Temple and Lehmann bounds for a sum of two powers in the s wave

In the continuum in three dimensions, H = −∇² + V(r) (ħ = 1, mass ½), with V(r) = r² + 15√r. Bound the lowest level E with ℓ = 0, using N-term polynomials in r times r e^(−2r) or in r² times r e^(−1.25r²) as reduced radial functions. Errors are relative to the kinetic energy.

Bounds are rounded outwards (lower ones down, upper ones up), and Temple's parameter ρ is rounded down. Errors and the gap come from the printed numbers.

Temple's bound, E ≥ ⟨H⟩ − σ²/(ρ − ⟨H⟩) with σ² = ⟨H²⟩ − ⟨H⟩², follows from (H − E)(H − ρ) ≥ 0. It needs a ρ above ⟨H⟩ and no higher than the rest of this sector's spectrum. Interval arithmetic shows V ≥ 31.257 − 0.034596/sinh²(0.62r) − 22.81352496 sech²(0.62r). That Pöschl–Teller potential, a constant plus α²s(s − 1)/sinh²(αr) − α²b(b + 1) sech²(αr) with α = 0.62, s = 0.9 and b = 7.22, adds −α²(b − s − 2n)² to that constant for n nodes. It therefore has its second level at 31.257 − (0.62·4.32)² ≈ 24.083, so take ρ = 24. For reference, node counting gives 16.665706 < E < 16.665707, with a kinetic energy near 3.70. The tables give the N-term Ritz upper bound, that state's variance and Temple bound, and Lehmann's lower bound. Brackets give errors from the middle of the node count's interval.

For u = r e^(−2r), Hu/u = 4/r − 4 + 15√r + r². ⟨1/r⟩ = 2, ⟨√r⟩ = 15√π/32 ≈ 0.830838 and ⟨r²⟩ = 3/4 = 0.75, so ⟨H⟩ ≈ 17.2126. The square is 16/r² − 32/r + 120/√r + 16 − 120√r + 233r − 8r² + 30r^(5/2) + r⁴, so ⟨H²⟩ ≈ 128.000 − 64.000 + 159.521 + 16.000 − 99.701 + 174.750 − 6.000 + 24.536 + 1.406 ≈ 334.51 and σ² ≈ 38.24. Temple subtracts 38.24/6.787 ≈ 5.634.
With u normalized and ru added, the matrices of 1, H and H² are S ≈ [[1, 0.75], [0.75, 0.75]], H ≈ [[17.2126, 12.8422], [12.8422, 14.6741]] and G ≈ [[334.512, 207.38], [207.38, 309.914]]. From the unrounded entries, Ritz's equation is λ² − 44.3741λ + 467.496 ≈ 0. Lehmann's bound, the best Temple bound in the span, is the root below ρ of det(G − ρH − λ(H − ρS)), here λ² − 122.121λ + 1699.58 ≈ 0.
N | Ritz | its σ² | its Temple bound | Lehmann
1 | 17.22 (15%) | 38.24 | 11.57 (138%) | 11.57 (138%)
2 | 17.22 (15%) | 35.35 | 12.00 (126%) | 16.01 (18%)
3 | 16.791 (3.4%) | 4.08 | 16.22 (12%) | 16.604 (1.7%)
4 | 16.677 (0.31%) | 1.15 | 16.51 (4.2%) | 16.632 (0.91%)
6 | 16.6703 (0.12%) | 0.575 | 16.591 (2.0%) | 16.6563 (0.25%)
8 | 16.66581 (0.0028%) | 0.0353 | 16.6609 (0.13%) | 16.66471 (0.027%)
At N = 8 (70 ms), the Ritz state's innermost 1% of probability carries 84% of σ², and its outermost 1% carries 6%. The node count's ρ = 24.53 would take Lehmann's bound to 16.66544 (0.0072%).

For u = r e^(−1.25r²), Hu/u = 7.5 + 15√r − 5.25r². ⟨√r⟩ ≈ 0.824736 and ⟨r²⟩ = 3/5 = 0.6, so ⟨H⟩ ≈ 16.72104. The square is 56.25 + 225√r + 225r − 78.75r² − 157.5r^(5/2) + 27.5625r⁴, so ⟨H²⟩ ≈ 56.2500 + 185.5657 + 160.5712 − 47.2500 − 90.9272 + 16.5375 ≈ 280.747 and σ² ≈ 1.154. Temple subtracts 1.154/7.279 ≈ 0.1585.
Adding r²u gives S ≈ [[1, 0.6], [0.6, 0.6]], H ≈ [[16.721, 10.0097], [10.0097, 12.0157]] and G ≈ [[280.747, 167.757], [167.757, 252.476]]. From the unrounded entries, Ritz's equation is λ² − 41.81939λ + 419.6684 ≈ 0. Lehmann's is λ² − 45.65214λ + 481.8268 ≈ 0.
N | Ritz | its σ² | its Temple bound | Lehmann
1 | 16.722 (1.5%) | 1.15 | 16.56 (2.9%) | 16.56 (2.9%)
2 | 16.721 (1.5%) | 1.16 | 16.56 (2.9%) | 16.56 (2.9%)
3 | 16.6739 (0.22%) | 0.353 | 16.625 (1.1%) | 16.633 (0.88%)
4 | 16.6710 (0.14%) | 0.262 | 16.635 (0.83%) | 16.636 (0.80%)
6 | 16.6672 (0.040%) | 0.113 | 16.651 (0.40%) | 16.652 (0.37%)
8 | 16.66629 (0.016%) | 0.0627 | 16.6577 (0.22%) | 16.6579 (0.21%)
At N = 8 (70 ms), the Ritz state's innermost 1% of probability carries 47% of σ², and its outermost 1% carries 6%.

With ρ = 24, the tables give at best 16.66471 ≤ E ≤ 16.66581, a gap of 0.030%.